H₅⁴⁺ as a centred tetrahedron: a lower bound from the local energy of a combination of Slater functions

An electron moves around these fixed nuclei, with positions (x, y, z) in bohr:
  1: charge 1 at (0, 0, 0)
  2: charge 1 at (0.82, 0, 0.58)
  3: charge 1 at (0, 0.82, −0.58)
  4: charge 1 at (0, −0.82, −0.58)
  5: charge 1 at (−0.82, 0, 0.58)
E is the ground-state energy. In atomic units, without the constant repulsion between the nuclei, H = −∇²/2 + V, where V is the sum over the nuclei of −(charge)/(distance from the nucleus). Write Δ for ∇².
A variational calculation with many Gaussians gives E ≈ −4.0231 (computed). The task is to prove a lower bound without a basis set.

Terms that are alike share a coefficient, and are written as sums:
  Σ is over all the nuclei
  Σ_A is over nucleus 1
  Σ_B is over nuclei 2, 3, 4 and 5
  Σ_K is over the pairs (1, 2), (1, 3), (1, 4) and (1, 5), 1.0 apart
Inside a sum, a is the electron's distance from the first nucleus and b from the second. So |∇a| = 1 and Δa = 2/a, and c = ∇a·∇b is the cosine of the angle between the directions to the two nuclei. Also r² = x² + y² + z².

For a positive function P, which may have cusps but no kink across a surface, the local energy of φ = P is
  W = Hφ/φ = V − ΔP/(2P).
For any state ψ, integration by parts gives ⟨ψ|H − W|ψ⟩ = ∫|∇ψ − ψ∇φ/φ|²/2 ≥ 0, so E ≥ inf W (Barta's inequality). If P is a linear combination of fixed functions, W ≥ a given bound is one linear constraint on the coefficients for each point, so the best bound comes from linear programs, and needs no integrals. Only a few constraints are active. Adding a multiple of f to P changes W at the rate ((V − W)f − Δf/2)/P. The sum of these rates, weighted by the active constraints' Lagrange multipliers, is the rate at which the best bound starts to change, so it gives the coefficient's sign. The exception is an f that outgrows P far away, as a negative coefficient would then make P negative. Limits are for ε → 0⁺. Where W diverges, the constraint is that its leading coefficient is not negative, and the rates are those of that coefficient. The rates use the printed coefficients. Multipliers and optimized values are only computed. The multipliers add up to 1, apart from those where W diverges, and negligible ones are left out. “Proved” means that P > 0 and W ≥ the bound were verified for all configurations by interval arithmetic on boxes, with 1/r as a coordinate far away, and with each pole bounded through its coefficient. Proved bounds are rounded down, and the gaps and their percentages come from the bounds and E as printed.

Far away, W tends to −k²/2 if P falls off as exp(−kr), so the bound can only approach E if k ≤ √(−2E) ≈ 2.84. Start with equal orbitals on all the nuclei, P = Σ(exp(−2.6a)). At a nucleus, W has a pole with coefficient 2.6/P minus the charge. For one nucleus of each kind:
  nucleus 1: P ≈ 1.294, coefficient 1.009
  nucleus 2: P ≈ 1.116, coefficient 1.330
No pole is negative, and E ≥ −5.35 is proved, which leaves a gap of 1.3 to the computed E. W is lowest at (0, 0.5, 0.4), 0.64 from nucleus 1, which is constraint (1).

Each new term comes from a scan of simple ones, with exponents and constants sized from the variational calculation. Every candidate in turn is added, with all the coefficients roughly optimized, and is set aside if that fails or makes them very large. One of the rest is picked by how close its bound comes to the computed E, with a penalty for a long formula. The other candidates shown are sampled afterwards, favouring those that gain, but leaving out any that beat it or nearly tie. Pairs of the candidates shown are tried too, though some may be skipped. A pair is kept only if it looks clearly better than those tried that include the term picked and have no tiny coefficient. The search also tries dropping a term that it added earlier. These tries are reported only when they are adopted.

Round 1. About 45 candidates are tried for a term βf, including these:
  f = Σ_A(exp(−2.6a)), Δf = Σ_A((6.76 − 5.2/a) exp(−2.6a)).
  f = Σ_B(a exp(−2.6a)), Δf = Σ_B((2/a − 10.4 + 6.76a) exp(−2.6a)). It outgrows P far away, so β ≥ 0.
  f = Σ_A(a exp(−2.6a)), Δf = Σ_A((2/a − 10.4 + 6.76a) exp(−2.6a)). It outgrows P far away, so β ≥ 0.
  f = Σ_K((a − b) exp(−2.6a)), Δf = Σ_K((2/a − 2/b − 10.4 + 5.2b/a + 6.76a − 6.76b + 5.2c) exp(−2.6a)).
  f = Σ_K(exp(−1.3a − 1.3b)), Δf = Σ_K((−2.6/a − 2.6/b + 3.38(1 + c)) exp(−1.3a − 1.3b)).
With all the coefficients optimized again:
  f | rate at (1) | best β | bound
  Σ_A(exp(−2.6a)) | 0.37 | 3.6 | −5.10
  Σ_B(a exp(−2.6a)) | 0.50 | 0.99 | −5.17
  Σ_A(a exp(−2.6a)) | 0.69 | 1.3 | −4.76
  Σ_K((a − b) exp(−2.6a)) | 0.46 | 0.12 | −5.30
  Σ_K(exp(−1.3a − 1.3b)) | 1.0 | 48 | −4.47
Keep Σ_K(exp(−1.3a − 1.3b)), so that P = Σ(exp(−2.6a)) + β Σ_K(exp(−1.3a − 1.3b)).
With β = 50, E ≥ −4.48 is proved, which leaves a gap of 0.46.
At the optimum, the active constraints are:
  (1) (0.9, 0, −0.6), 1.1 from nucleus 1: multiplier 0.94
  (2) (1, 0, 0.7), 0.22 from nucleus 2: multiplier 0.06

Round 2. About 45 candidates are tried for a term γf, including these:
  f = Σ_B(a exp(−4a)), Δf = Σ_B((2/a − 16 + 16a) exp(−4a)).
  f = Σ_B(exp(−2.6a)/(2 + a)), Δf = Σ_B((−5.2/(a(2 + a)) + 6.76/(2 + a) − 2/(a(2 + a)²) + 5.2/(2 + a)² + 2/(2 + a)³) exp(−2.6a)).
  f = Σ_K(exp(−1.3a − 1.3b)/(a + b)), Δf = Σ_K((−2.6/(a(a + b)) − 2.6/(b(a + b)) + 3.38(1 + c)/(a + b) − 2/(a(a + b)²) − 2/(b(a + b)²) + 5.2(1 + c)/(a + b)² + 4(1 + c)/(a + b)³) exp(−1.3a − 1.3b)).
  f = Σ_K((a + b)² exp(−1.3a − 1.3b)), Δf = Σ_K((4(a + b)/a − 2.6(a + b)²/a + 4(a + b)/b − 2.6(a + b)²/b + 4(1 + c) − 10.4(1 + c)(a + b) + 3.38(1 + c)(a + b)²) exp(−1.3a − 1.3b)). It outgrows P far away, so γ ≥ 0.
  f = exp(−2.6√(2 + r²)), Δf = (6.76r²/(2 + r²) + 2.6r²/((2 + r²)√(2 + r²)) − 7.8/√(2 + r²)) exp(−2.6√(2 + r²)).
One more from the sample is left out, because its weighted sum of rates is unreliable.
With all the coefficients optimized again:
  f | rates at (1), (2) | weighted sum | best γ | bound
  Σ_B(a exp(−4a)) | −0.0052, 0.038 | −0.0026 | no gain (meaning under about 1% of what is left to gain)
  Σ_B(exp(−2.6a)/(2 + a)) | −0.0064, 0.15 | 0.0030 | no gain
  Σ_K(exp(−1.3a − 1.3b)/(a + b)) | −0.014, −0.016 | −0.014 | −3.7 | −4.32
  Σ_K((a + b)² exp(−1.3a − 1.3b)) | 0.17, −0.13 | 0.15 | 0.96 | −4.29
  exp(−2.6√(2 + r²)) | 0.0014, −0.0016 | 0.0012 | 70 | −4.13
Keep exp(−2.6√(2 + r²)), so that P = Σ(exp(−2.6a)) + β Σ_K(exp(−1.3a − 1.3b)) + γ exp(−2.6√(2 + r²)).
With γ = 70 and β = 4, E ≥ −4.135 is proved, which leaves a gap of 0.11.
At the optimum, the active constraint is:
  (1) (0, 0.4, −0.8), 0.47 from nucleus 3: multiplier 1

Round 3. About 40 candidates are tried for a term δf, including these:
  f = Σ_A(exp(−2.6a)).
  f = Σ_A(exp(−2.6a)/(2 + a)), Δf = Σ_A((−5.2/(a(2 + a)) + 6.76/(2 + a) − 2/(a(2 + a)²) + 5.2/(2 + a)² + 2/(2 + a)³) exp(−2.6a)).
  f = Σ_B(a exp(−2.6a)). It outgrows P far away, so δ ≥ 0.
  f = Σ_B(a exp(−4a)).
  f = Σ_K(ab exp(−2a − 2b)), Δf = Σ_K((2a/b + 2b/a − 8a − 8b + 2c + 8ab − 4ac − 4bc + 8abc) exp(−2a − 2b)).
  f = Σ_K(exp(−2.6b)/(2 + a)), Δf = Σ_K((−5.2/(b(2 + a)) + 6.76/(2 + a) − 2/(a(2 + a)²) + 5.2c/(2 + a)² + 2/(2 + a)³) exp(−2.6b)).
  f = Σ_K(a² exp(−2.6b)), Δf = Σ_K((6 − 5.2a²/b + 6.76a² − 10.4ac) exp(−2.6b)). It outgrows P far away, so δ ≥ 0.
With all the coefficients optimized again:
  f | rate at (1) | best δ | bound
  Σ_A(exp(−2.6a)) | −0.060 | −0.58 | −4.109
  Σ_A(exp(−2.6a)/(2 + a)) | −0.029 | −0.83 | −4.113
  Σ_B(a exp(−2.6a)) | 0.061 | 0.53 | −4.105
  Σ_B(a exp(−4a)) | 0.072 | 0.52 | −4.097
  Σ_K(ab exp(−2a − 2b)) | 0.017 | 2.3 | −4.100
  Σ_K(exp(−2.6b)/(2 + a)) | 0.022 | 1.8 | −4.112
  Σ_K(a² exp(−2.6b)) | −0.29 | no gain
Keep Σ_B(a exp(−4a)), so that P = Σ(exp(−2.6a)) + β Σ_K(exp(−1.3a − 1.3b)) + γ exp(−2.6√(2 + r²)) + δ Σ_B(a exp(−4a)).
With δ = 0.5, γ = 83 and β = 4.1, E ≥ −4.098 is proved, which leaves a gap of 0.075.
At the optimum, the active constraints are:
  (1) (0.36, 0, 0.8), 0.51 from nucleus 2: multiplier 0.89
  (2) (0, 0.3, 0.2), 0.36 from nucleus 1: multiplier 0.11
  (3) (0.82 + ε, 0, 0.58), on nucleus 2: the coefficient of 1/ε in W, multiplier 0.13

Round 4. So far k = 2.6. Try other values in P = Σ(exp(−ka)) + β Σ_K(exp(−0.5ka − 0.5kb)) + γ exp(−k√(2 + r²)) + δ Σ_B(a exp(−4a)), optimizing the coefficients for each:
  k = 2: −4.230
  k = 2.2: −4.184
  k = 2.4: −4.128
  k = 2.6: −4.097
  k = 2.8: −4.150
So k stays at 2.6.

Round 5. About 40 candidates are tried for a term ηf, including these:
  f = Σ_B(a² exp(−4a)), Δf = Σ_B((6 − 24a + 16a²) exp(−4a)).
  f = Σ_B(a exp(−2.6a)). It outgrows P far away, so η ≥ 0.
  f = Σ_K(ab exp(−5a − 5b)), Δf = Σ_K((2a/b + 2b/a − 10a(2 + c) − 10b(2 + c) + 2c + 50ab(1 + c)) exp(−5a − 5b)).
  f = Σ_A(a² exp(−2.6a)), Δf = Σ_A((6 − 15.6a + 6.76a²) exp(−2.6a)). It outgrows P far away, so η ≥ 0.
With all the coefficients optimized again:
  f | rates at (1), (2), (3) | weighted sum | best η | bound
  Σ_B(a² exp(−4a)) | 0.023, −0.020, −0.0032 | 0.018 | 0.65 | −4.087
  Σ_B(a exp(−2.6a)) | 0.050, −0.093, −0.30 | −0.0047 | no gain
  Σ_K(ab exp(−5a − 5b)) | −0.00035, 0.00030, −0.0019 | −0.00053 | −51 | −4.080
  Σ_A(a² exp(−2.6a)) | 0.0155, −0.0717, −0.0210 | 0.0032 | no gain
Keep Σ_K(ab exp(−5a − 5b)), so that P = Σ(exp(−2.6a)) + β Σ_K(exp(−1.3a − 1.3b)) + γ exp(−2.6√(2 + r²)) + δ Σ_B(a exp(−4a)) + η Σ_K(ab exp(−5a − 5b)).
With η = −50, δ = 0.8, γ = 80 and β = 5.6, E ≥ −4.082 is proved, which leaves a gap of 0.059.

Round 6. About 40 candidates are tried for a term ζf, including these:
  f = Σ_B(a² exp(−2.6a)), Δf = Σ_B((6 − 15.6a + 6.76a²) exp(−2.6a)). It outgrows P far away, so ζ ≥ 0.
  f = Σ_K(exp(−1.3a − 2.6b)), Δf = Σ_K((−2.6/a − 5.2/b + 1.69(5 + 4c)) exp(−1.3a − 2.6b)).
  f = Σ_K(a exp(−2.6b)), Δf = Σ_K((2/a − 5.2a/b + 6.76a − 5.2c) exp(−2.6b)). It outgrows P far away, so ζ ≥ 0.
  f = Σ_K(exp(−2.6a − 1.3b)), Δf = Σ_K((−5.2/a − 2.6/b + 1.69(5 + 4c)) exp(−2.6a − 1.3b)).
With all the coefficients optimized again:
  f | best ζ | bound
  Σ_B(a² exp(−2.6a)) | no gain
  Σ_K(exp(−1.3a − 2.6b)) | 0.50 | −4.070
  Σ_K(a exp(−2.6b)) | no gain
  Σ_K(exp(−2.6a − 1.3b)) | −0.63 | −4.065
Keep Σ_K(exp(−2.6a − 1.3b)), so that P = Σ(exp(−2.6a)) + β Σ_K(exp(−1.3a − 1.3b)) + γ exp(−2.6√(2 + r²)) + δ Σ_B(a exp(−4a)) + η Σ_K(ab exp(−5a − 5b)) + ζ Σ_K(exp(−2.6a − 1.3b)).
With ζ = −0.6, η = −70, δ = 0.64, γ = 86 and β = 7.5, E ≥ −4.066 is proved, which leaves a gap of 0.043.

In all, P = Σ(exp(−2.6a)) + 7.5 Σ_K(exp(−1.3a − 1.3b)) + 86 exp(−2.6√(2 + r²)) + 0.64 Σ_B(a exp(−4a)) − 70 Σ_K(ab exp(−5a − 5b)) − 0.6 Σ_K(exp(−2.6a − 1.3b))
gives E ≥ −4.066. The gap is 1.1% of the binding energy, −E.